Band bottom of a tetragonal array of quantum dots with space group P4/nmm

A particle in the infinite continuum has H = −∇²/(4π²) + V. The cell is spanned by perpendicular vectors of lengths 1, 1 and 1.5. With centres in fractional coordinates, V = −0.5 in balls of radius 0.25 centred at (1/4, 1/4, 0.6) and (3/4, 3/4, 0.4); and V = 0 elsewhere. Bound its least energy E₀.

Bounds are rounded outwards (lower ones down, upper ones up), and each term in a sum's upper bound is rounded up. Percentage widths come from the printed numbers.

The balls fill f = 2×(4π/3)×0.25³/1.5 ≈ 0.087266 of the cell. So ⟨V⟩ ≈ −0.043633, its variance is σ² ≈ 0.01991, and −0.5 ≤ E₀ ≤ −0.0436. Wave vectors are listed in the reciprocal basis, so exp(2πi G·r) is periodic for integers G = (h, j, l), and |G|² = h² + j² + (4/9)l². The ground state is periodic, and every wave but the constant has kinetic energy t = |G|² ≥ 4/9. Temple's bound fails, since 4/9 − 0.5 doesn't exceed ⟨V⟩. Capping all those t at 4/9 lowers H to 4/9 + V minus 4/9 times the projector on the constant. So E is a lower bound if 4/9 + V − E is positive, with harmonic mean at least 4/9. At E = −0.1698 that mean is 1/(0.087266/(4/9 − 0.3302) + 0.912734/(4/9 + 0.1698)) ≈ 0.44448.

The Fourier coefficients are V(G) = V f F S, where F = 3(sin x − x cos x)/x³ at x = 2π|G| × radius, and S is the mean of exp(−2πi G·r) over the centres. Let w sum |V(G)|² over a set of equivalent G, so that by Parseval the w total σ². Among the first shells, it vanishes for (1, 0, 0). Off the constant, H ≥ t − 0.5, so by the Schur complement any E below −1/18 with Σ w/(t − 0.5 − E) ≤ ⟨V⟩ − E is a lower bound. Try E = −0.0987, with F and w calculated from unrounded values:

G | count | t | x | F | S | w | w/(t − 0.4013) ≤
(0, 0, 1) | 2 | 4/9 | 1.05 | 0.895 | −0.809 | 0.0019943 | 0.04623
(1, 0, 1) | 8 | 13/9 | 1.89 | 0.686 | 0.588 | 0.002477 | 0.00238
(0, 0, 2) | 2 | 16/9 | 2.09 | 0.625 | 0.309 | 0.000142 | 0.00011
(1, 1, 0) | 4 | 2 | 2.22 | 0.586 | −1 | 0.002615 | 0.00164
(1, 1, 1) | 8 | 22/9 | 2.46 | 0.513 | 0.809 | 0.002626 | 0.00129
(1, 0, 2) | 8 | 25/9 | 2.62 | 0.463 | −0.951 | 0.002949 | 0.00125
(1, 1, 2) | 8 | 34/9 | 3.05 | 0.330 | −0.309 | 0.000158 | 0.00005

The remaining 0.00695, or 35% of σ², has t ≥ 4 and adds at most 0.00194. The total, 0.05489, is under ⟨V⟩ − E ≥ 0.05506, so E₀ ≥ −0.0987, which beats −0.1698.

In real space, cut out a ball of radius 0.384 around each dot, with a free (Neumann) wall, which can only lower the energy. These don't overlap, and H ≥ 0 between them. At E = −0.1497 the radial solution sin(qr)/r has q ≈ 3.719, no node, and u′/u ≈ −1.22 at r = 0.25. The outer solution, with decay rate 2.431 and no slope at the wall, has the lower value −1.23 there. Joined, they make a positive u with Hu ≥ Eu, so E₀ ≥ −0.1497, which is no better than −0.0987.

Now keep all waves below t = Λ, and write [g] for a function's matrix in them. Schur's bound subtracts ([V²] − [V]²)/(Λ − 0.5 − E) from [V]. Capping the kinetic energy at Λ replaces [V] by [1/(Λ + V − E)]⁻¹ − Λ + E, since a positive g is at least [1/g]⁻¹. Either way, E is a lower bound if t plus that matrix has no eigenvalue below E.

waves | Λ | Ritz (upper) | Schur | capped | width/(⟨V⟩ − E₀) | time
1 | 4/9 | −0.04 | −0.20 | −0.17 | 1017% | 5 ms
17 | 2 | −0.050 | −0.064 | −0.063 | 102% | 5 ms
45 | 4 | −0.0553 | −0.0584 | −0.0581 | 22% | 13 ms
145 | 76/9 | −0.05623 | −0.05702 | −0.05700 | 6.0% | 38 ms
375 | 16 | −0.05633 | −0.05666 | −0.05666 | 2.6% | 0.2 s
1009 | 265/9 | −0.05641 | −0.05654 | −0.05654 | 1.0% | 2.6 s

So −0.05654 ≤ E₀ ≤ −0.05641. The table's percentages take ⟨V⟩ − E₀ as 0.012777. From 145 waves on, the width falls about as Λ^−1.4. The Ritz state has kinetic energy 0.015, and 14% of its weight in the balls, which fill 8.7%.

Second-order perturbation theory has Σw/t ≈ 0.00449 + 0.00171 + 0.00008 + 0.00131 + 0.00107 + 0.00106 + 0.00004, plus at most 0.00174. Its energy, in [−0.0552, −0.0533], is provably too high.

At other strengths:

V scaled by | ⟨V⟩ | capped, one wave | E₀ from 375 waves
−1 | 0.0436 | 0.0210 | [0.03486, 0.03503]
0.25 | −0.0109 | −0.0146 | [−0.01161, −0.01158]
1 | −0.0436 | −0.1698 | [−0.05666, −0.05633]
4 | −0.1745 | −1.6040 | [−0.523, −0.511]